Rydberg blockade on a 6-site fragment of the face-centred cubic lattice, at detuning Δ = −1

Among 6 atoms, the blockaded pairs are 1–3, 1–5, 2–4, 2–5, 3–5, 4–5, 5–6. No such pair may be doubly excited. In units of half the Rabi frequency, H = −Σ σˣᵢ − Δk on the allowed configurations, where k counts excited atoms and Δ = −1. Bound the lowest energy E₀.

Bounds, including those on Hψ/ψ, ⟨k⟩ and the cliques' levels, are rounded outwards (lower ones down, upper ones up). Widths come from the printed bounds.

Keeping the blockade only inside the cliques {1,3,5}, {2,4}, {6} enlarges the space, which can only lower the energy. Each clique is then a superatom whose drive grows as √size, with lowest level −(−1 + √(1 + 4×3))/2 > −1.303, −(−1 + √(1 + 4×2))/2 = −1 and −(−1 + √(1 + 4×1))/2 > −0.619, so E₀ ≥ −1.303 − 1 − 0.619 = −2.922.

Off-diagonal elements are ≤ 0, so E₀ ≥ min Hψ/ψ for any ψ > 0 (Barta). The N(k) configurations with k excitations leave at most F(k) atoms free to be excited. Take ψ = 0.5ᵏ. Then Hψ/ψ (last column) is lowest for an excited set that leaves the most free:
k | N | such a set | its free atoms | F | −k/0.5 + k − 0.5F ≥
0 | 1 | {} | {1…6} | 6 | −3
1 | 6 | {6} | {1,2,3,4} | 4 | −3
2 | 8 | {1,6} | {2,4} | 2 | −3
3 | 4 | {1,2,6} | {} | 0 | −3
So this ψ gives E₀ ≥ −3.00. From above, ψ = 0.45ᵏ weights the rows by N×0.2025ᵏ ≈ 1, 1.22, 0.328, 0.0332. The unrounded weights give ⟨k⟩ ≥ 0.764, so E₀ ≤ −(−1 + 2/0.45)⟨k⟩ ≤ −2.63.

Now let ψ be any function of k. Barta gives E₀ ≥ −3 if every ratio r(k) = ψ(k+1)/ψ(k) has F(k)r(k) ≤ 3 + k − k/r(k−1). Rounding each down:
  r(0) = 3/6 → 0.5
  r(1) = (3 + 1 − 1/0.5)/4 → 0.5
  r(2) = (3 + 2 − 2/0.5)/2 → 0.5
and finally 3 + 3 − 3/0.5 ≈ 0 ≥ 0. This is a tridiagonal eigenproblem with squared off-diagonals (k+1)F(k) = 6, 8, 6. Rayleigh's upper bound replaces F(k) by its mean (k+1)N(k+1)/N(k), giving 6, 2²×8/6 ≈ 5.33, 3²×4/8 ≈ 4.50.

Or each excited atom brings its own factor:
atoms | neighbours | factor | true occupation ≈
6 | 6: {5} | 0.62 | 0.25
1, 2, 3, 4 | 1: {3,5} | 0.48 | 0.15
5 | 5: {1,2,3,4,6} | 0.26 | 0.03
Of the 19 configurations, none is worse than the first of these three:
  {5} excited, none free: 1 − 1/0.26 ≥ −2.847
  none excited, all free: −4×0.48 − 0.26 − 0.62 ≥ −2.800
  {1,2} excited, {6} free: 2 − 2/0.48 − 0.62 ≥ −2.787
So E₀ ≥ −2.847, against −3.00 with one factor.

Barta's and Rayleigh's bounds, each optimized separately, with parameters counted after symmetry and widths relative to the 2.70958 that driving provably gains:
  ψ(k), from the two tridiagonal eigenvalues (3 parameters): [−3.0000, −2.6491], 13%
  a factor per excited atom (3 parameters): [−2.7962, −2.7086], 3.2%
  × a function of k (5 parameters): [−2.7111, −2.7095], 0.059%
  × second-neighbour pair factors (6 parameters): [−2.70959, −2.70958], <0.001%
  eigenvector (all 19 configurations): [−2.70959, −2.70958]

Elsewhere ψ(k) gives [−1.35, −1.28] at Δ = −4, [−4.25, −3.72] at Δ = 0, [−8.20, −7.71] at Δ = 2 and [−60.30, −60.22] at Δ = 20. For large Δ the ends approach −3Δ − 6/Δ and −3Δ − 4.50/Δ.